Raising a lower bound a few operators at a time: 4 electrons in 4 orbitals of dimethylzinc with its Zn–C3 bond stretched to 5.00 Å

Dimethylzinc (C₂H₆Zn, SMILES C[Zn]C, with its heavy atoms numbered from the left), with its Zn–C3 bond stretched from 2.04 to 5.00 Å. Bond lengths in Å: C1–Zn 2.04; C3–H9 1.09. We keep 4 electrons in 4 localized RHF/def2-SVP orbitals, and freeze the other 44. Filled in the mean field: 1 = σ(C3–H9), 2 = σ(Zn–C3). Empty: 3 = σ*(C1–Zn–C3), 4 = σ*(C3–H9).

Let a_p and b_p remove an up and a down electron from orbital p, and E_pq = a_p†a_q + b_p†b_q. Then H = Σ h_pq E_pq + ½ Σ (pq|rs) (E_pq E_rs − δ_qr E_ps) is defined by these rounded integrals, with h_pq = h_qp and (pq|rs) = (qp|rs) = (rs|pq). Any others are set to zero. That can drop small repulsion integrals, apart from their mean field, which we add to h. With that and the rounding, this H is only a model of the active space. Energies are in millihartree.
h11 = −1901, h22 = −1146, h33 = −658, h44 = −1040, h12 = −122, h13 = 29, h14 = −105, h23 = −345, h24 = −51, h34 = −11
(11|11) = 688, (11|22) = 307, (11|33) = 193, (11|44) = 627, (22|22) = 322, (22|33) = 228, (22|44) = 311, (33|33) = 284, (33|44) = 195, (44|44) = 625
(12|12) = 18, (13|13) = 10, (14|14) = 150, (23|23) = 101, (24|24) = 17, (34|34) = 9
(11|12) = 27, (11|13) = −25, (11|14) = −3, (11|23) = 134, (11|24) = 29, (11|34) = 5, (22|12) = 22, (22|13) = 6, (22|14) = 60, (22|23) = 88, (22|24) = 5, (22|34) = −2, (33|12) = 6, (33|13) = 6, (33|14) = 33, (33|23) = −6, (44|12) = 21, (44|13) = −24, (44|14) = −4, (44|23) = 138, (44|24) = 22
(12|13) = 11, (12|14) = 13, (12|23) = 16, (12|24) = 13, (12|34) = 8, (13|14) = 6, (13|23) = −4, (13|24) = 7, (13|34) = 7, (14|23) = 38, (14|24) = −3, (14|34) = −11, (23|24) = 4, (23|34) = −3, (24|34) = 11

E₀ is the lowest energy of this finite-basis H for N↑ = 2 up and N↓ = 2 down electrons. Write u_p = a_p†a_p and d_p = b_p†b_p for the occupations. ⟨H⟩ is linear in the moments, the expectation values of normal-ordered products, which make up the reduced density matrices (RDMs). As H is real, we can take the state to be real, so that a product and its adjoint have the same moment. We also average every state over exchanging up and down, so that ⟨d1⟩ = ⟨u1⟩ and so on. Minimizing ⟨H⟩ over all values of the moments that meet a chosen set of necessary conditions is a semidefinite program, and gives a lower bound (the variational 2-RDM method, or bootstrap).

The N-representability conditions that we impose are:
- Sum rules: ⟨(N↑ − 2)X⟩ = ⟨(N↓ − 2)X⟩ = 0, where X is 1, a_p†a_q or b_p†b_q.
- Box bounds: a product of occupations has a moment between 0 and 1, and any other moment is within ±0.5.
- ⟨A†A⟩ ≥ 0 for each single operator A that is a product of one or two creators or annihilators.
- The square O†O has ⟨O†O⟩ ≥ 0 for every real combination O of the operators in a chosen basis, so that their moment matrix ⟨A†B⟩ is positive semidefinite. It has a block for each way of changing N↑ and N↓, up to exchanging them: a†a (with b†b and 1), a†b, aa, ba, a†a†, a†b†, a and a†. Complete blocks give the P (pair), Q (hole pair) and G (particle–hole) conditions.

This H is small enough to diagonalize, so we do that first. To make a trial state, we take the main kets of the exact lowest state, and optimize and round their amplitudes. This trial state, which we don't normalize, gives an upper bound. In its kets, pq creates the singlet pair a_p†b_q† + a_q†b_p†, and pp creates a_p†b_p†.
ψ = 200|11 22⟩ − 44|11 33⟩ − 17|22 44⟩ − 14|11 23⟩ − 5|12 33⟩ + 4|33 44⟩ − 3|14 23⟩ − 2|11 44⟩ + 2|12 34⟩ + |14 22⟩ − |14 33⟩ − |22 33⟩ + |23 44⟩
Its energy is U ≈ −3930.961, and its correlation energy, counted from its first ket, is 39. The orbitals hold 1.98, 1.90, 0.10 and 0.02 electrons. By the gap we mean U minus the lower bound, and by a gain or loss a rise or fall of the lower bound. We also solve with complete blocks beforehand, and use that bound and E₀ to judge our progress and decide when to stop.

We start from an empty basis, and add 31 operators by a quick search that, after each solve, takes the candidate with the highest estimated gain per operator. That gives this basis:
Block a†a: a1†a2, a1†a3, a1†a4, a2†a1, a2†a3, a4†a1, a4†a2, d1, b1†b2, b1†b3, b1†b4, d2, b3†b2, b4†b3, d4
Block a†b: a1†b2, a1†b3, a1†b4, a2†b2, a2†b3, a3†b3, a4†b4
Block ba: all but b2a1, b3a1, b1a2, b4a2, b1a3, b4a3 and b1a4
The bound is then −3965.2.

At each step we look for single operators or small groups that would rule out the current minimizer, and shortlist them, mainly by cheap estimates that use ψ. We try each candidate by solving again, and keep the one that raises the bound most per operator. Those that we show or work through are picked afterwards: the winner, and a sample that favours large gains and violations. Choices are made before rounding, and ties or very near ties are broken arbitrarily. Gains, losses and computed bounds follow from the rounded gaps, so a very small gain or loss shows as zero. Moments, matrix entries, weights and other diagnostics are each rounded from unrounded values, so they can disagree in the last digits, or show as zero when small. Numbers are computed in floating point unless they are called proved. Proved bounds are rounded outwards, and the windows between them come from the printed numbers, as do percentages. By the minimizer we mean the optimal moments, taken near their analytic centre if they aren't unique.

The dual solution is a certificate: it writes ⟨H⟩ as the bound plus nonnegative terms, such as weighted squares. A term's slack is its value in ψ, so the slacks add up to the gap and show where the bound, or ψ, falls short. In a tight certificate, an operator's square can therefore have a large weight only if the operator nearly annihilates ψ. A certificate's split into squares isn't unique, so squares that we quote in different places can come from different splits. If a square averages to −v at the minimizer, forcing it up to zero should raise the bound by about kv²/2, where k is its stiffness. A new operator often gains more than that, since it allows other squares too. One extra solve gives the stiffness of every square: 1/k = gᵀ(∇²Φ)⁻¹g, where g is the gradient of that average with respect to the independent moments, and Φ = −μ Σ log det is the interior-point solver's barrier, summed over the blocks and scalar inequalities, at the central path's point with μ = gap/200.

Step 1. The gap is 34.2. We try 40 candidates, and show 12.
Slack in each block or other part of the certificate, leaving out any that rounds to zero: box bounds 2.0, single operators 0.1, a†a 17.5, a†b 4.2, ba 10.4.
Terms with most slack, taking at most one from each block: the square of a1†a4 + 0.71 b1†b4 + 0.44 a2†a3 + 0.28 b3†b2 + … with weight 258 has 11; the square of b4a4 − 0.31 b4a1 + 0.2 b1a1 + 0.14 b3a4 + … with weight 522 has 7; the square of a1†b2 − 0.4 a1†b3 + 0.15 a2†b2 − 0.13 a1†b4 + … with weight 388 has 3.0.
(a) The minimizer has ⟨u1d1⟩ = 0.934 (0.99 in ψ), ⟨a1†b1†b4a4⟩ = −0.175 (−0.08 in ψ; coefficient 300 in ⟨H⟩, counting every term with this moment), ⟨u1⟩ = 0.965, ⟨u4⟩ = 0.04 and ⟨u4d4⟩ = 0.03. For O = a1†b1† + 0.2 a4†b4†,
⟨O†O⟩ = [1 − 2⟨u1⟩ + ⟨u1d1⟩] + 0.04[1 − 2⟨u4⟩ + ⟨u4d4⟩] + 0.4⟨a1†b1†b4a4⟩ = 0.004 + 0.038 − 0.070 = −0.028, against 0.013 in ψ.
Adding a1†b1† and a4†b4† would give the enlarged matrix the lowest eigenvalue −0.026, whose eigenvector's square has stiffness 6900, which suggests a gain of 2.3. They gain 2.1.
(b) The minimizer has ⟨a1†b2†b3a4⟩ = −0.16 (−0.02 in ψ; coefficient 152 in ⟨H⟩) and ⟨a1†b1†b4a4⟩ = −0.18 (−0.08 in ψ; coefficient 300 in ⟨H⟩). For A = a1†a4, B = a2†a3, C = b3†b2 and D = b4†b1,
⟨A†A⟩ = ⟨u4⟩ − ⟨u1u4⟩ = 0.035
⟨A†B⟩ = −⟨a1†a3†a4a2⟩ = 0.022, ⟨B†B⟩ = ⟨u3⟩ − ⟨u2u3⟩ = 0.06
⟨A†C⟩ = ⟨a1†b2†b3a4⟩ = −0.159, ⟨B†C⟩ = ⟨a2†b2†b3a3⟩ = −0.19, ⟨C†C⟩ = ⟨u2⟩ − ⟨u2u3⟩ = 0.94
⟨A†D⟩ = ⟨a1†b1†b4a4⟩ = −0.175, ⟨B†D⟩ = ⟨a1†b2†b3a4⟩ = −0.16, ⟨C†D⟩ = −⟨a1†a3†a4a2⟩ = 0.02, ⟨D†D⟩ = ⟨u1⟩ − ⟨u1u4⟩ = 0.96
So O = A + 0.7B + 0.3C + 0.3D has ⟨O†O⟩ = −0.078, against 0.057 in ψ.
Adding b4†b1 would give eigenvalue −0.052 and stiffness 6500, so we expect 8.8. It gains 11.6.
(c) The minimizer has ⟨a1†a4†a3a2⟩ = −0.5 (0.00 in ψ; coefficient 4 in ⟨H⟩), ⟨u3⟩ = 0.06, ⟨u1u3⟩ = 0.04 and ⟨u2u4⟩ = 0.02. For O = a1†a3 − a2†a4,
⟨O†O⟩ = [⟨u3⟩ − ⟨u1u3⟩] + [⟨u4⟩ − ⟨u2u4⟩] + 2⟨a1†a4†a3a2⟩ = 0.02 + 0.02 − 1.00 = −0.96, against less than 0.01 in ψ.
Adding a2†a4 would give eigenvalue −0.49 and stiffness 100, so we expect 12. It gains 3.3.
Gains from other candidates: the constant → 3.3; u2 → 3.1; a3†a1 → 0.5; a3†a2 → 9.1; b2†b4 → 4.5; d3 → 3.3; b4†b2 → 1.9; a4a1 and a3a2 → 2.0; b2a1 → 5.3.
We keep b4†b1, which moves an electron from σ(C3–H9) to σ*(C3–H9). To see why a1†a4 and b4†b1 go together, note that a1†a4|22 44⟩ = b4†b1|11 22⟩. These kets have amplitudes −17 and 200 in ψ, so they cancel in a1†a4 + 0.085 b4†b1. Its square averages to 0.00086 in ψ, against 0.0080 for a1†a4 alone. The new certificate has b4†b1 in the square of a1†a4 + 0.42 b1†b4 + 0.38 a2†a3 + 0.16 b4†b1 + …, with weight 341, and its cross terms with b4†b1 supply 107 of the coefficient 300 of ⟨a1†b1†b4a4⟩ in ⟨H⟩.

Step 2. The gap is 22.58. We try 38 candidates, and show 11.
Terms with most slack: the square of a1†a4 + 0.73 b1†b4 + 0.4 a2†a3 + 0.21 b3†b2 + … with weight 281 has 5; the square of a1†b2 − 0.37 a1†b3 + 0.13 a2†b2 − 0.13 a1†b4 + … with weight 385 has 2.9.
(a) The minimizer has ⟨a1†a4†a3a2⟩ = −0.5 (0.00 in ψ; coefficient 4 in ⟨H⟩), ⟨u2⟩ = 0.93, ⟨u4⟩ = 0.02, ⟨u1u2⟩ = 0.92 and ⟨u3u4⟩ = 0.02. For O = a1†a2 + a3†a4,
⟨O†O⟩ = [⟨u2⟩ − ⟨u1u2⟩] + [⟨u4⟩ − ⟨u3u4⟩] + 2⟨a1†a4†a3a2⟩ = 0.01 + 0.00 − 1.00 = −0.99, against 0.02 in ψ.
Adding a3†a4 would give eigenvalue −0.49 and stiffness 150, so we expect 18. It gains 3.61.
(b) The minimizer has ⟨u3⟩ = 0.07, ⟨u1u3⟩ = 0.05 and ⟨u2u4⟩ = 0.01. For O = b1†b3 − b2†b4,
⟨O†O⟩ = [⟨u3⟩ − ⟨u1u3⟩] + [⟨u4⟩ − ⟨u2u4⟩] + 2⟨a1†a4†a3a2⟩ = 0.02 + 0.01 − 1.00 = −0.97, against less than 0.01 in ψ.
Adding b2†b4 would give eigenvalue −0.49 and stiffness 150, so we expect 18. It gains 3.82.
(c) For O = a1†a3 − a2†a4,
⟨O†O⟩ = [⟨u3⟩ − ⟨u1u3⟩] + [⟨u4⟩ − ⟨u2u4⟩] + 2⟨a1†a4†a3a2⟩ = 0.02 + 0.01 − 1.00 = −0.97, against less than 0.01 in ψ.
Adding a2†a4 would give eigenvalue −0.49 and stiffness 150, so we expect 18. It gains 3.64.
Gains from other candidates: a3†a2 → 3.09; a4†a3 → 2.82; a2†b4 → 1.95; a4†b3 → 1.10; a4a1 and a3a2 → 2.00; b1a2 → 2.70; b1a4 → 0.62; a1†a4† and a2†a3† → 2.00.
We keep b2†b4, which moves an electron from σ*(C3–H9) to σ(Zn–C3). Since b2†b4 takes an electron from the nearly empty σ*(C3–H9), it nearly annihilates ψ, and its square averages to only 0.0008 there. The new certificate has b2†b4 in the square of b2†b4 − 0.87 b1†b4 + 0.86 b1†b2 + 0.68 a1†a2 + …, with weight 35, and its cross terms with b2†b4 supply 48 of the coefficient 52 of ⟨a1†b4†b2a2⟩ in ⟨H⟩.

Step 3. The gap is 18.76. We try 37 candidates, and show 13.
(a) The minimizer has ⟨a1†b2†b4a3⟩ = −0.123 (−0.01 in ψ; coefficient 28 in ⟨H⟩), ⟨u2⟩ = 0.93, ⟨u3⟩ = 0.076, ⟨u4⟩ = 0.024, ⟨u1d4⟩ = 0.001, ⟨u2d3⟩ = 0.025, ⟨a1†b3†b4a2⟩ = 0.001 and ⟨a2†b2†b3a3⟩ = −0.217. For O = a2†b3 + 0.9 a1†b4 − 0.4 a3†b2,
⟨O†O⟩ = [⟨u3⟩ − ⟨u2d3⟩] + 0.81[⟨u4⟩ − ⟨u1d4⟩] + 0.16[⟨u2⟩ − ⟨u2d3⟩] − 1.8⟨a1†b3†b4a2⟩ + 0.8⟨a2†b2†b3a3⟩ + 0.72⟨a1†b2†b4a3⟩ = 0.051 + 0.019 + 0.145 − 0.002 − 0.174 − 0.089 = −0.050, against 0.035 in ψ.
Adding a3†b2 would give eigenvalue −0.031 and stiffness 1900, so we expect 0.91. It gains 1.19.
(b) The minimizer has ⟨u1d3⟩ = 0.067 (0.051 in ψ), ⟨u2⟩ = 0.928 (0.948 in ψ), ⟨u3u4⟩ = 0.016 (0.001 in ψ), ⟨u1⟩ = 0.973, ⟨u1d2⟩ = 0.9276, ⟨u2u3⟩ = 0.004 and ⟨u2u4⟩ = 0.007. For O = u1 − d2 − 0.9 d3 + 0.7 d4,
⟨O†O⟩ = ⟨u1⟩ + ⟨u2⟩ + 0.81⟨u3⟩ + 0.49⟨u4⟩ − 2⟨u1d2⟩ − 1.8⟨u1d3⟩ + 1.4⟨u1d4⟩ + 1.8⟨u2u3⟩ − 1.4⟨u2u4⟩ − 1.26⟨u3u4⟩ = 1.974 (diagonal) − 1.997 (cross terms) = −0.023, against 0.0037 in ψ.
Adding u1 and d3 would give eigenvalue −0.023 and stiffness 8600, so we expect 2.3. They gain 6.85, and separately they gain 0.76 and 1.87.
Gains from other candidates: u1, b2†b1 and d3 → 7.81; a3†a2 → 3.11; b2†b1 → 0.61; a2†b4 → 0.38; a3†b2 and a4†b1 → 2.69; a3†b4 → 0.18; a4†b3 → 1.00; b2a1 → 1.20; b1a2 → 2.52; b1a3 → 0.76; a2†b2† and a3†b3† → 1.49.
We keep u1 and d3. Note that d2|11 22⟩ = u1|11 22⟩. So this ket of ψ is annihilated by d2 − u1. Its square averages to 0.057 in ψ, against 0.95 for d2 alone. The new certificate has u1 in the square of u1 − 0.91 d2 − 0.84 d3 + 0.38 a2†a3 + …, with weight 210, and its cross terms with u1 supply 160 of the coefficient 492 of ⟨u1a2†a3⟩ in ⟨H⟩.

Step 4. The gap is 11.91. We try 35 candidates, and show 12.
Terms with most slack: the square of a1†a4 + 0.61 b1†b4 + 0.32 a2†a3 + 0.32 b1†b3 + … with weight 362 has 3.3; the square of b4a4 + 0.85 b3a3 + 0.47 b3a4 + 0.26 b2a2 + … with weight 139 has 1.1; the square of a1†b2 − 0.82 a1†b3 + 0.33 a2†b2 − 0.25 a4†b4 + … with weight 91 has 0.8.
(a) The minimizer has ⟨u2d2⟩ = 0.90 (0.94 in ψ) and ⟨a2†b2†b4a3⟩ = −0.07 (0.00 in ψ; coefficient 16 in ⟨H⟩). For A = a2†b2†, B = a3†b3† and C = a4†b3†,
⟨A†A⟩ = 1 − 2⟨u2⟩ + ⟨u2d2⟩ = 0.034
⟨A†B⟩ = ⟨a2†b2†b3a3⟩ = −0.210, ⟨B†B⟩ = 1 − 2⟨u3⟩ + ⟨u3d3⟩ = 0.90
⟨A†C⟩ = ⟨a2†b2†b4a3⟩ = −0.07, ⟨B†C⟩ = −⟨a3†a4⟩ + ⟨d3a3†a4⟩ = 0.01, ⟨C†C⟩ = 1 − ⟨u3⟩ − ⟨u4⟩ + ⟨u3d4⟩ = 0.92
So O = A + 0.2B + 0.1C has ⟨O†O⟩ = −0.018, against 0.010 in ψ.
Adding a2†b2†, a3†b3† and a4†b3† would give eigenvalue −0.019 and stiffness 6400, so we expect 1.2. They gain 1.00.
(b) The minimizer has ⟨a1†a2†a4a3⟩ = 0.05 (0.01 in ψ; coefficient −124 in ⟨H⟩) and ⟨a1†b2†b3a4⟩ = −0.056 (−0.023 in ψ; coefficient 152 in ⟨H⟩). For A = b1†b4, B = a4†a1, C = a3†a2 and D = b3†b2,
⟨A†A⟩ = ⟨u4⟩ − ⟨u1u4⟩ = 0.0148
⟨A†B⟩ = ⟨a1†b1†b4a4⟩ = −0.1025, ⟨B†B⟩ = ⟨u1⟩ − ⟨u1u4⟩ = 0.98
⟨A†C⟩ = ⟨a1†b2†b3a4⟩ = −0.056, ⟨B†C⟩ = −⟨a1†a3†a4a2⟩ = 0.02, ⟨C†C⟩ = ⟨u2⟩ − ⟨u2u3⟩ = 0.93
⟨A†D⟩ = −⟨a1†a2†a4a3⟩ = −0.054, ⟨B†D⟩ = ⟨a1†b3†b2a4⟩ = 0.02, ⟨C†D⟩ = ⟨a2†b3†b2a3⟩ = −0.02, ⟨D†D⟩ = ⟨u2⟩ − ⟨u2u3⟩ = 0.93
So O = A + 0.1B + 0.06C + 0.06D has ⟨O†O⟩ = −0.0021, against 0.0036 in ψ.
Adding a3†a2 would give eigenvalue −0.011 and stiffness 22000, so we expect 1.3. It gains 2.64.
Gains from other candidates: a3†a4 → 1.90; u4 → 1.18; b2†b1 → 0.96; b2†b3 → 2.61; b4†b2 → 1.70; a1†b1 → 0.71; a3†b2 → 1.75; a4†b1 → 0.91; b1a2 → 1.05; b1a2, b4a2 and b4a3 → 2.17.
We keep a3†a2, which moves an electron from σ(Zn–C3) to σ*(C1–Zn–C3).

Step 5. The gap is 9.27. We try 35 candidates, and show 8.
Slack by part: single operators 0.1, a†a 6.4, a†b 1.4, ba 1.4.
(a) The minimizer has ⟨a1†b2†b4a3⟩ = −0.07 (−0.01 in ψ; coefficient 28 in ⟨H⟩) and ⟨a1†b1†b4a3⟩ = −0.06 (0.00 in ψ; coefficient 24 in ⟨H⟩). For A = b1†b3, B = b2†b3, C = a4†a2 and D = a4†a1,
⟨A†A⟩ = ⟨u3⟩ − ⟨u1u3⟩ = 0.0141
⟨A†B⟩ = −⟨u3a1†a2⟩ = −0.0144, ⟨B†B⟩ = ⟨u3⟩ − ⟨u2u3⟩ = 0.063
⟨A†C⟩ = ⟨a1†b2†b4a3⟩ = −0.0734, ⟨B†C⟩ = ⟨a2†b2†b4a3⟩ = −0.043, ⟨C†C⟩ = ⟨u2⟩ − ⟨u2u4⟩ = 0.93
⟨A†D⟩ = ⟨a1†b1†b4a3⟩ = −0.0598, ⟨B†D⟩ = ⟨a1†b2†b3a4⟩ = −0.038, ⟨C†D⟩ = ⟨a1†a2⟩ − ⟨u4a1†a2⟩ = 0.014, ⟨D†D⟩ = ⟨u1⟩ − ⟨u1u4⟩ = 0.98
So O = A + 0.3B + 0.1C + 0.07D has ⟨O†O⟩ = −0.0018, against 0.014 in ψ.
Adding b2†b3 would give eigenvalue −0.016 and stiffness 8100, so we expect 1.0. It gains 1.93.
(b) The minimizer has ⟨a1†b2†b4a3⟩ = −0.073 (−0.01 in ψ; coefficient 28 in ⟨H⟩), ⟨u2d3⟩ = 0.020 (0.006 in ψ), ⟨u2⟩ = 0.94, ⟨u3⟩ = 0.067, ⟨u4⟩ = 0.014, ⟨u1d4⟩ = 0.002, ⟨a1†b3†b4a2⟩ = 0.000 and ⟨a2†b2†b3a3⟩ = −0.219. For O = a2†b3 + 0.8 a1†b4 − 0.3 a3†b2,
⟨O†O⟩ = [⟨u3⟩ − ⟨u2d3⟩] + 0.64[⟨u4⟩ − ⟨u1d4⟩] + 0.09[⟨u2⟩ − ⟨u2d3⟩] − 1.6⟨a1†b3†b4a2⟩ + 0.6⟨a2†b2†b3a3⟩ + 0.48⟨a1†b2†b4a3⟩ = 0.047 + 0.008 + 0.083 + 0.000 − 0.131 − 0.035 = −0.028, against 0.011 in ψ.
Adding a3†b2 would give eigenvalue −0.023 and stiffness 2500, so we expect 0.66. It gains 1.21.
Gains from other candidates: a3†b1 → 0.14; b1a2 → 0.96; b1a3 → 0.59; b1a4 → 0.09; a1†a3†, a1†a4† and a2†a4† → 0.75; a2†b2† and a3†b3† → 0.50.
We keep b2†b3, which moves an electron from σ*(C1–Zn–C3) to σ(Zn–C3). Note that b2†b3|11 33⟩ = a3†a2|11 22⟩. These kets have amplitudes −44 and 200 in ψ, so they cancel in b2†b3 + 0.22 a3†a2. Its square averages to 0.0063 in ψ, against 0.052 for b2†b3 alone. The new certificate has b2†b3 in the square of a2†a3 + 0.98 b2†b3 + 0.91 b1†b2 − 0.69 d3 + …, with weight 88, and its cross terms with b2†b3 supply 174 of the coefficient 202 of ⟨a2†b3†b2a3⟩ in ⟨H⟩.

Step 6. The gap is 7.34. We try 33 candidates, and show 10.
Terms with most slack: the square of b1†b3 + 0.66 b1†b2 + 0.5 b2†b3 + 0.46 a2†a3 + … with weight 144 has 2.2; the square of b3a3 + 0.91 b4a4 − 0.33 b3a2 + 0.22 b2a2 + … with weight 184 has 0.8.
(a) The minimizer has ⟨a1†b1†b4a3⟩ = −0.05 (0.00 in ψ; coefficient 24 in ⟨H⟩) and ⟨a1†b1†b4a4⟩ = −0.104 (−0.084 in ψ; coefficient 300 in ⟨H⟩). For A = a1†a4, B = a1†a3, C = b4†b1 and D = b3†b1,
⟨A†A⟩ = ⟨u4⟩ − ⟨u1u4⟩ = 0.0125
⟨A†B⟩ = ⟨a3†a4⟩ − ⟨u1a3†a4⟩ = 0.0032, ⟨B†B⟩ = ⟨u3⟩ − ⟨u1u3⟩ = 0.010
⟨A†C⟩ = ⟨a1†b1†b4a4⟩ = −0.104, ⟨B†C⟩ = ⟨a1†b1†b4a3⟩ = −0.051, ⟨C†C⟩ = ⟨u1⟩ − ⟨u1u4⟩ = 0.99
⟨A†D⟩ = ⟨a1†b1†b4a3⟩ = −0.051, ⟨B†D⟩ = ⟨a1†b1†b3a3⟩ = −0.039, ⟨C†D⟩ = −⟨u1a3†a4⟩ = 0.00, ⟨D†D⟩ = ⟨u1⟩ − ⟨u1u3⟩ = 0.93
So O = A + 0.5B + 0.13C + 0.1D has ⟨O†O⟩ = −0.0035, against 0.012 in ψ.
Adding b3†b1 would give eigenvalue −0.0072 and stiffness 24000, so we expect 0.62. It gains 1.15.
(b) The minimizer has ⟨a1†b1†b4a4⟩ = −0.104 (−0.084 in ψ; coefficient 300 in ⟨H⟩) and ⟨a1†b2†b4a2⟩ = −0.005 (−0.001 in ψ; coefficient 52 in ⟨H⟩). For A = a1†b4, B = a2†b2 and C = a4†b1,
⟨A†A⟩ = ⟨u4⟩ − ⟨u1d4⟩ = 0.0108
⟨A†B⟩ = −⟨a1†b2†b4a2⟩ = 0.0052, ⟨B†B⟩ = ⟨u2⟩ − ⟨u2d2⟩ = 0.009
⟨A†C⟩ = −⟨a1†b1†b4a4⟩ = 0.104, ⟨B†C⟩ = −⟨a1†b2†b4a2⟩ = 0.005, ⟨C†C⟩ = ⟨u1⟩ − ⟨u1d4⟩ = 0.98
So O = A − 0.4B − 0.1C has ⟨O†O⟩ = −0.0025, against 0.00079 in ψ.
Adding a4†b1 would give eigenvalue −0.0037 and stiffness 12000, so we expect 0.08. It gains 0.14.
Gains from other candidates: a3†a1 → 1.04; a3†a4 → 0.65; a2†b1 → 0.04; a3†b2 → 0.51; b2a1 and b1a2 → 1.53; b2a1, b1a2 and b4a3 → 2.00; b1a2 → 0.99; b1a3 → 0.28.
We keep b3†b1, which moves an electron from σ(C3–H9) to σ*(C1–Zn–C3).

Step 7. The gap is 6.19. We try 32 candidates.
Slack by part: a†a 4.8, a†b 0.6, ba 0.8.
The off-diagonal moments that lower the minimizer's energy most, relative to ψ, are ⟨a1†b1†b4a4⟩ = −0.100 (−0.084 in ψ; coefficient 300 in ⟨H⟩), ⟨a1†a2⟩ = 0.012 (0.005 in ψ; coefficient −488 in ⟨H⟩), ⟨d2a2†a3⟩ = −0.074 (−0.066 in ψ; coefficient 352 in ⟨H⟩) and ⟨a2†b2†b3a3⟩ = −0.219 (−0.207 in ψ; coefficient 202 in ⟨H⟩).
As a check, we then solve for each operator not yet in block a†a, with these gains: the constant → 0.00; u2 → 0.14; a2†a4 → 0.16; a3†a1 → 0.22; u3 → 0.20; a3†a4 → 0.69; a4†a3 → 0.35; u4 → 0.82; b2†b1 → 0.75; b3†b4 → 0.41; b4†b2 → 0.24.
And for each not yet in block a†b: a1†b1 → 0.14; a2†b1 → 0.03; a2†b4 → 0.05; a3†b1 → 0.01; a3†b2 → 0.44; a3†b4 → 0.07; a4†b1 → 0.22; a4†b2 → 0.02; a4†b3 → 0.08.
And for each not yet in block ba: b2a1 → 0.46; b3a1 → 0.16; b1a2 → 0.56; b4a2 → 0.24; b1a3 → 0.15; b4a3 → 0.13; b1a4 → 0.01.
The best of these is also the best of our candidates. We keep u4, which counts the up electrons in σ*(C3–H9).

Step 8. The gap is 5.37. We try 31 candidates, and show 7.
add | lowest eigenvector of the enlarged matrix | eigenvalue −v | eigenvector's square in ψ | k | kv²/2 | gain
a3†a4 | 0.7 a3†a4 + 0.4 b2†b4 + 0.4 a1†a2 + 0.2 a2†a1 + … | −0.0083 | 0.0058 | 20000 | 0.69 | 0.77
b2†b1 | 0.4 d2 + 0.4 d3 − 0.4 b1†b3 − 0.1 b2†b1 + … | −0.00059 | 0.0022 | 580000 | 0.10 | 0.16
a2†b1 | 0.8 a2†b2 − 0.5 a1†b4 + 0.2 a1†b3 − 0.2 a2†b1 + … | −0.00086 | 0.0027 | 14000 | 0.01 | 0.02
a3†b2, a4†b1 | 0.7 a1†b4 + 0.7 a2†b3 − 0.2 a3†b2 − 0.1 a4†b1 + … | −0.024 | 0.0053 | 1800 | 0.52 | 1.02
a4†b1 | 0.7 a1†b4 − 0.6 a2†b2 + 0.3 a2†b3 − 0.09 a4†b1 + … | −0.0055 | 0.0016 | 12000 | 0.18 | 0.15
b2a1, b1a2, b4a2 | 0.7 b3a4 − 0.5 b3a3 + 0.4 b4a2 − 0.2 b3a2 + … | −0.0081 | 0.0044 | 13000 | 0.43 | 0.74
b2a1, b1a2, b4a3 | 0.6 b4a3 − 0.6 b3a3 + 0.5 b3a4 + 0.3 b2a4 + … | −0.010 | 0.0051 | 7200 | 0.36 | 0.81
We keep a3†a4, which moves an electron from σ*(C3–H9) to σ*(C1–Zn–C3). Since a3†a4 takes an electron from the nearly empty σ*(C3–H9), it nearly annihilates ψ, and its square averages to only 0.0076 there. The new certificate has a3†a4 in the square of u4 + 0.97 u1 − 0.92 d3 + 0.85 a3†a4 + …, with weight 94.

Step 9. The gap is 4.60. We try 29 candidates, and show 8.
Slack by part: single operators 0.01, a†a 3.79, a†b 0.19, ba 0.61.
Terms with most slack: the square of b1†b3 + 0.58 u4 − 0.49 d4 + 0.44 a3†a4 + … with weight 112 has 1.6; the square of b3a3 + 0.48 b4a4 − 0.29 b3a2 − 0.25 b2a3 + … with weight 192 has 0.44.
Off the diagonal, the energy is lowered most by ⟨a1†b1†b4a4⟩ = −0.096 (−0.084 in ψ; coefficient 300 in ⟨H⟩), ⟨d2a2†a3⟩ = −0.071 (−0.066 in ψ; coefficient 352 in ⟨H⟩) and ⟨a1†b2†b4a3⟩ = −0.08 (−0.01 in ψ; coefficient 28 in ⟨H⟩).
add | eigenvector | −v | in ψ | k | kv²/2 | gain
a2†a4 | 0.7 a2†a4 − 0.5 a2†a3 + 0.3 b1†b2 + 0.2 a3†a4 + … | −0.0044 | 0.0050 | 25000 | 0.24 | 0.39
a4†a3 | 0.5 a1†a2 + 0.5 b1†b3 + 0.4 b1†b2 + 0.2 a4†a3 + … | −0.0025 | 0.0067 | 81000 | 0.25 | 0.44
b2†b1 | 0.6 a3†a4 + 0.3 d1 − 0.3 d3 + 0.2 b2†b1 + … | −0.0018 | 0.0045 | 39000 | 0.06 | 0.36
b4†b2 | 0.7 a1†a3 − 0.4 a3†a4 − 0.3 b1†b3 + 0.08 b4†b2 + … | −0.0024 | 0.0068 | 49000 | 0.14 | 0.28
a3†b2 | 0.7 a1†b4 + 0.6 a2†b3 − 0.3 a3†b3 − 0.2 a3†b2 + … | −0.010 | 0.0069 | 2600 | 0.13 | 0.16
a3†b2, a4†b1 | 0.7 a1†b4 + 0.7 a2†b3 − 0.2 a3†b2 − 0.1 a3†b3 + … | −0.023 | 0.0052 | 1800 | 0.48 | 0.87
a4†b3 | 0.8 a3†b3 − 0.4 a4†b4 + 0.3 a1†b2 + 0.09 a4†b3 + … | −0.00033 | 0.0026 | 110000 | 0.01 | 0.01
b2a1 | 0.9 b3a3 + 0.3 b4a4 + 0.2 b2a2 − 0.04 b2a1 + … | −0.0012 | 0.0014 | 190000 | 0.14 | 0.21
We keep a4†a3, which moves an electron from σ*(C1–Zn–C3) to σ*(C3–H9).

Step 10. The gap is 4.16. We try 28 candidates, and show 9.
(a) The minimizer has ⟨a2†b2†b3a3⟩ = −0.21510 (−0.207 in ψ; coefficient 202 in ⟨H⟩), ⟨a1†b1†b3a3⟩ = −0.0321 (−0.005 in ψ; coefficient 20 in ⟨H⟩), ⟨u1d1⟩ = 0.99, ⟨u1d2⟩ = 0.94, ⟨u2d2⟩ = 0.9340, ⟨u3d3⟩ = 0.05126, ⟨d1a1†a2⟩ = 0.01, ⟨d2a1†a2⟩ = 0.000, ⟨a1†b1†b2a2⟩ = −0.004 and ⟨a1†b2†b3a3⟩ = 0.0292. For O = b3a3 + 0.23 b2a2 + 0.03 b1a1 − 0.03 b2a1,
⟨O†O⟩ = ⟨u3d3⟩ + 0.0529⟨u2d2⟩ + 0.0009⟨u1d1⟩ + 0.0009⟨u1d2⟩ + 0.46⟨a2†b2†b3a3⟩ + 0.06⟨a1†b1†b3a3⟩ − 0.06⟨a1†b2†b3a3⟩ + 0.0138⟨a1†b1†b2a2⟩ − 0.0138⟨d2a1†a2⟩ − 0.0018⟨d1a1†a2⟩ = 0.10241 (diagonal) − 0.10270 (cross terms) = −0.00029, against 0.0014 in ψ.
Adding b2a1 would give eigenvalue −0.00084 and stiffness 310000, so we expect 0.11. It gains 0.15.
(b) The minimizer has ⟨u1d4⟩ = 0.00047 (0.0009 in ψ) and ⟨a1†b4†b1a4⟩ = 0.00102 (0.00075 in ψ; coefficient 300 in ⟨H⟩). For O = b4a1 − b1a4,
⟨O†O⟩ = 2⟨u1d4⟩ − 2⟨a1†b4†b1a4⟩ = 0.00094 − 0.00204 = −0.00110, against 0.00037 in ψ.
Adding b1a4 would give eigenvalue −0.00083 and stiffness 94000, so we expect 0.03. It gains 0.08.
Gains from other candidates: a2†a4 → 0.29; a3†b2 and a4†b1 → 0.72; a3†a1 → 0.36; b4†b2 → 0.12; a3†b2 → 0.20; b2a1, b1a2 and b4a3 → 0.47; a1†b1†, a2†b2† and a3†b3† → 0.22.
We keep a3†b2 and a4†b1. Note that a1†b4|22 44⟩ = −a4†b1|11 22⟩. These kets have amplitudes −17 and 200 in ψ, so they cancel in a1†b4 − 0.085 a4†b1. Its square averages to 0.00010 in ψ, against 0.0073 for a1†b4 alone. The new certificate has a4†b1 in the square of a1†b4 + 0.27 a2†b3 + 0.25 a4†b4 − 0.1 a4†b1 + …, with weight 152, and its cross terms with a4†b1 supply 8.6 of the coefficient 28 of ⟨a1†b2†b4a3⟩ in ⟨H⟩.

Step 11. The gap is 3.44. We try 26 candidates.
Off the diagonal, the energy is lowered most by ⟨a1†b1†b4a4⟩ = −0.093 (−0.084 in ψ; coefficient 300 in ⟨H⟩), ⟨d2a2†a3⟩ = −0.072 (−0.066 in ψ; coefficient 352 in ⟨H⟩), ⟨d1a2†a3⟩ = −0.055 (−0.051 in ψ; coefficient 536 in ⟨H⟩) and ⟨u1a2†a3⟩ = −0.055 (−0.051 in ψ; coefficient 492 in ⟨H⟩).
As a check, we then solve for each operator not yet in block a†a, with these gains: the constant → 0.00; u2 → 0.06; a2†a4 → 0.02; a3†a1 → 0.11; u3 → 0.06; b2†b1 → 0.42; b3†b4 → 0.29; b4†b2 → 0.07.
And for each not yet in block a†b: a1†b1 → 0.21; a2†b1 → 0.01; a2†b4 → 0.02; a3†b1 → 0.08; a3†b4 → 0.01; a4†b2 → 0.03; a4†b3 → 0.01.
And for each not yet in block ba: b2a1 → 0.07; b3a1 → 0.04; b1a2 → 0.07; b4a2 → 0.02; b1a3 → 0.04; b4a3 → 0.02; b1a4 → 0.09.
The best of these is also the best of our candidates. We keep b2†b1, which moves an electron from σ(C3–H9) to σ(Zn–C3). The new certificate has b2†b1 in the square of d3 + 0.96 d2 − 0.74 u1 − 0.25 b2†b1 + …, with weight 241, and its cross terms with b2†b1 supply −117 of the coefficient −488 of ⟨a1†a2⟩ in ⟨H⟩.

Step 12. The gap is 3.02. We try 28 candidates, and show 8.
Slack by part: a†a 2.34, a†b 0.17, ba 0.51.
add | eigenvector | −v | in ψ | k | kv²/2 | gain
u3 | 0.5 b2†b4 + 0.4 d4 − 0.4 u3 − 0.3 a1†a3 + … | −0.00053 | 0.0010 | 31000 | <0.01 | 0.02
b3†b4 | 0.5 a3†a4 + 0.5 b3†b4 + 0.3 b1†b3 + 0.2 a1†a3 + … | −0.0014 | 0.0056 | 56000 | 0.05 | 0.17
a1†b1 | 0.7 a1†b1 + 0.6 a2†b2 + 0.2 a4†b4 − 0.1 a3†b3 + … | −0.0021 | 0.00041 | 17000 | 0.04 | 0.10
b2a1, b1a2 | 0.9 b3a3 − 0.3 b3a4 + 0.2 b2a2 + 0.2 b4a1 + … | −0.0016 | 0.0010 | 48000 | 0.06 | 0.15
b1a3 | 0.8 b3a3 − 0.5 b2a3 − 0.3 b4a4 + 0.09 b1a3 + … | −0.00028 | 0.0010 | 340000 | 0.01 | 0.02
b1a4 | 0.7 b1a4 − 0.7 b4a1 − 0.09 b2a4 + 0.07 b3a3 + … | −0.00060 | 0.00027 | 210000 | 0.04 | 0.04
a1†a4†, a2†a3†, a2†a4† | 0.8 a1†a4† + 0.6 a2†a3† + 0.09 a2†a4† | −0.0010 | 0.00007 | 78000 | 0.04 | 0.04
a1†b1†, a2†b2†, a3†b3† | 0.8 a2†b2† + 0.6 a1†b1† + 0.2 a3†b3† | −0.010 | 0.0039 | 4400 | 0.22 | 0.24
We keep b3†b4, which moves an electron from σ*(C3–H9) to σ*(C1–Zn–C3).

Step 13. The gap is 2.854. We try 27 candidates, and show 8.
(a) The minimizer has ⟨a1†b1†b2a2⟩ = −0.007 (0.002 in ψ; coefficient 36 in ⟨H⟩) and ⟨a1†b1†b3a3⟩ = −0.032 (−0.005 in ψ; coefficient 20 in ⟨H⟩). For A = a1†b1†, B = a2†b2†, C = a3†b3† and D = a4†b4†,
⟨A†A⟩ = 1 − 2⟨u1⟩ + ⟨u1d1⟩ = 0.009
⟨A†B⟩ = ⟨a1†b1†b2a2⟩ = −0.007, ⟨B†B⟩ = 1 − 2⟨u2⟩ + ⟨u2d2⟩ = 0.049
⟨A†C⟩ = ⟨a1†b1†b3a3⟩ = −0.032, ⟨B†C⟩ = ⟨a2†b2†b3a3⟩ = −0.215, ⟨C†C⟩ = 1 − 2⟨u3⟩ + ⟨u3d3⟩ = 0.94
⟨A†D⟩ = ⟨a1†b1†b4a4⟩ = −0.09, ⟨B†D⟩ = ⟨a2†b2†b4a4⟩ = −0.03, ⟨C†D⟩ = ⟨a3†b3†b4a4⟩ = 0.01, ⟨D†D⟩ = 1 − 2⟨u4⟩ + ⟨u4d4⟩ = 0.99
So O = A + B + 0.3C + 0.1D has ⟨O†O⟩ = −0.033, against 0.0054 in ψ.
Adding a1†b1†, a2†b2†, a3†b3† and a4†b4† would give eigenvalue −0.017 and stiffness 4300, so we expect 0.62. They gain 0.610.
(b) The minimizer has ⟨u1d4⟩ = 0.00048 (0.0009 in ψ) and ⟨a1†b4†b1a4⟩ = 0.00100 (0.00075 in ψ; coefficient 300 in ⟨H⟩). For O = b4a1 − b1a4,
⟨O†O⟩ = 2⟨u1d4⟩ − 2⟨a1†b4†b1a4⟩ = 0.00096 − 0.00200 = −0.00104, against 0.00037 in ψ.
Adding b1a4 would give eigenvalue −0.00083 and stiffness 57000, so we expect 0.020. It gains 0.060.
Gains from other candidates: a2†b4 → 0.015; b2a1 → 0.094; b2a1 and b1a2 → 0.205; b1a2 → 0.104; a1†b1†, a2†b2† and a2†b3† → 0.102; a1†b1†, a2†b2† and a3†b3† → 0.263.
We keep a1†b1†, a2†b2†, a3†b3† and a4†b4†. Note that a1†b1†|22 44⟩ = a4†b4†|11 22⟩. These kets have amplitudes −17 and 200 in ψ, so they cancel in a1†b1† + 0.085 a4†b4†. Its square averages to 0.000035 in ψ, against 0.0072 for a1†b1† alone. The new certificate has a4†b4† in the square of a2†b2† + 0.91 a1†b1† + 0.23 a3†b3† + 0.11 a4†b4†, with weight 37, and its cross terms with a4†b4† supply 8.5 of the coefficient 34 of ⟨a2†b2†b4a4⟩ in ⟨H⟩.

With 18 operators added, the bound is −3933.205 and the gap is 2.244. We stop here to keep the program small.

To judge what completing one block would gain, we can add up kv²/2 over the negative eigenvectors that it would have at the last minimizer:
block | lowest eigenvalue | Σ kv²/2 | gain
a†a | −0.0017 | 0.047 | 0.131
a†b | −0.0030 | 0.10 | 0.386
aa | −0.0020 | 0.15 | 0.146
ba | −0.0022 | 0.15 | 0.341
a†a† | −0.0020 | 0.15 | 0.146
a†b† | −0.0079 | 0.27 | 0.458
Completing every block, which gives all of P, Q and G, would leave a gap of 1.227. Adding the T1 and T2 conditions as well, ⟨O†O + OO†⟩ ≥ 0 for every cubic O, would leave 0.298.

The sum-of-squares certificate for the conditions that we chose, rounded to rational numbers and verified in exact arithmetic, proves E₀ ≥ −3933.205. These are some of its main squares:
weight | operator | slack
691 | b1†b4 + 0.26 u1 − 0.24 d3 + 0.21 a1†a4 + … | 0.24
613 | a1†a4 − 0.42 d4 − 0.38 d1 + 0.27 u4 + … | 0.28
296 | d3 + 0.9 d2 − 0.87 u1 − 0.83 u4 + … | 0.40
107 | a2†b3 − 0.52 a2†b2 + 0.28 a1†b4 + 0.19 a1†b3 + … | 0.14
104 | b3a3 − 0.47 b3a2 − 0.43 b2a3 − 0.31 b4a1 + … | 0.16
98 | a2†a3 + 0.5 b2†b3 − 0.33 a1†a3 + 0.28 d2 + … | 0.18

With the trial state, we have proved −3933.205 ≤ E₀ ≤ −3930.960, a window of 2.245, or 5.8% of ψ's correlation energy. Our earlier diagonalization gave E₀ ≈ −3931.259, so the lower bound is off by 1.946 and the upper by 0.299.